Is there a gap in a qubit chain with the moves 001 ↔ 010 ↔ 100 and 101 ↔ 110?

Each site of an infinite chain has the states |0⟩, |1⟩, and H = Σhᵢ, where hᵢ acts on 3 consecutive sites as P₁ + P₂, with orthogonal projectors on
P₁: 2|001⟩ − 3|010⟩ + |100⟩
P₂: |101⟩ − 2|110⟩
Bound Δ, the infimum of the positive spectrum over all finite defects and domain walls between zero-energy states.

Lower bounds on the levels εₘ are rounded down.

The moves conserve the count N(1). Up to period 3, the repeating patterns on which no term acts are 0 and 1.

On 4 sites, h₁+h₂ splits the strings on which it acts into connected classes:
0001 0010 0100 1000: [[4,−6,2,0], [−6,13,−9,2], [2,−9,10,−3], [0,2,−3,1]]/14, eigenvalues 0 (×2), 5/14, 23/14
0011 0101 0110 1001 1010 1100: [[20,−30,0,10,0,0], [−30,59,−28,−15,0,0], [0,−28,56,0,0,0], [10,−15,0,25,−30,10], [0,0,0,−30,59,−43], [0,0,0,10,−43,61]]/70, characteristic polynomial x²(980x⁴ − 3920x³ + 5384x² − 2928x + 529), eigenvalues 0 (×2), 0.377, 0.656, 1.34, 1.62
1011 1101 1110: [[1,−2,0], [−2,5,−2], [0,−2,4]]/5, eigenvalues 0, 3/5, 7/5

On 5 sites, h₁+h₂+h₃ has these classes:
00001 00010 00100 01000 10000: [[4,−6,2,0,0], [−6,13,−9,2,0], [2,−9,14,−9,2], [0,2,−9,10,−3], [0,0,2,−3,1]]/14, characteristic polynomial x²(7x − 6)(98x² − 210x + 31), eigenvalues 0 (×2), (15 − √163)/14, 6/7, (15 + √163)/14
the 10 strings connected to 00011: eigenvalues 0, 0.00220, 0.173, 0.312, 0.536, …
the 10 strings connected to 00111: eigenvalues 0, 0.00140, 0.311, 0.469, 0.584, …
10111 11011 11101 11110: [[1,−2,0,0], [−2,5,−2,0], [0,−2,5,−2], [0,0,−2,4]]/5, characteristic polynomial x(x − 1)(25x² − 50x + 17), eigenvalues 0, (5 − 2√2)/5, 1, (5 + 2√2)/5

Lower bounds. Let εₘ be the least nonzero level of m consecutive terms with open ends. Terms more than 2 apart commute, so their products are ≥ 0, and ‖h‖ ≤ 1. Squaring the block and adding its translates, as Knabe did, then gives Δ ≥ (mεₘ − 2²)/(m − 2), which no length below makes positive. A semidefinite program also looks for a γ for which H² − γH splits into positive m-term pieces and positive distant products, so Δ ≥ γ.
m | largest matrix | εₘ ≥ | in the class of | unknowns in the program | γ | seconds
3 | 10 | 0.00139 | 00111 | 16 | fails (≈ −1.2) | 0.02
4 | 20 | 0.00147 | 001111 | 102 | fails (≈ −0.040) | 0.04
5 | 35 | 0.00147 | 0011111 | 440 | fails (≈ −0.0058) | 0.1
6 | 70 | 0.00147 | 00111111 | – | not run | 0.02
7 | 126 | 0.00147 | 001111111 | – | not run | 0.04
8 | 252 | 0.00147 | 0011111111 | – | not run | 0.1

Upper bounds. H maps a finite defect in such patterns only to other shapes and positions of it, and any positive level among these is at least Δ (z is the Bloch phase per step, tried at ±1). A search of hundreds of defects for low levels gave these examples:
- …111 0 111… only hops, in steps of 1. On it 5H = 5 − 2z − 2z⁻¹. At z = 1 this is 1/5.
- …000 1 000… only hops, in steps of 1. On it 14H = 14 − 9z − 9z⁻¹ + 2z² + 2z⁻². Its rank is 0 at z = 1 but 1 at z = −1. So a band rises continuously from zero, as about 0.071 times the squared change in wave number.

Hence Δ = 0, and no block of any length could give a positive bound.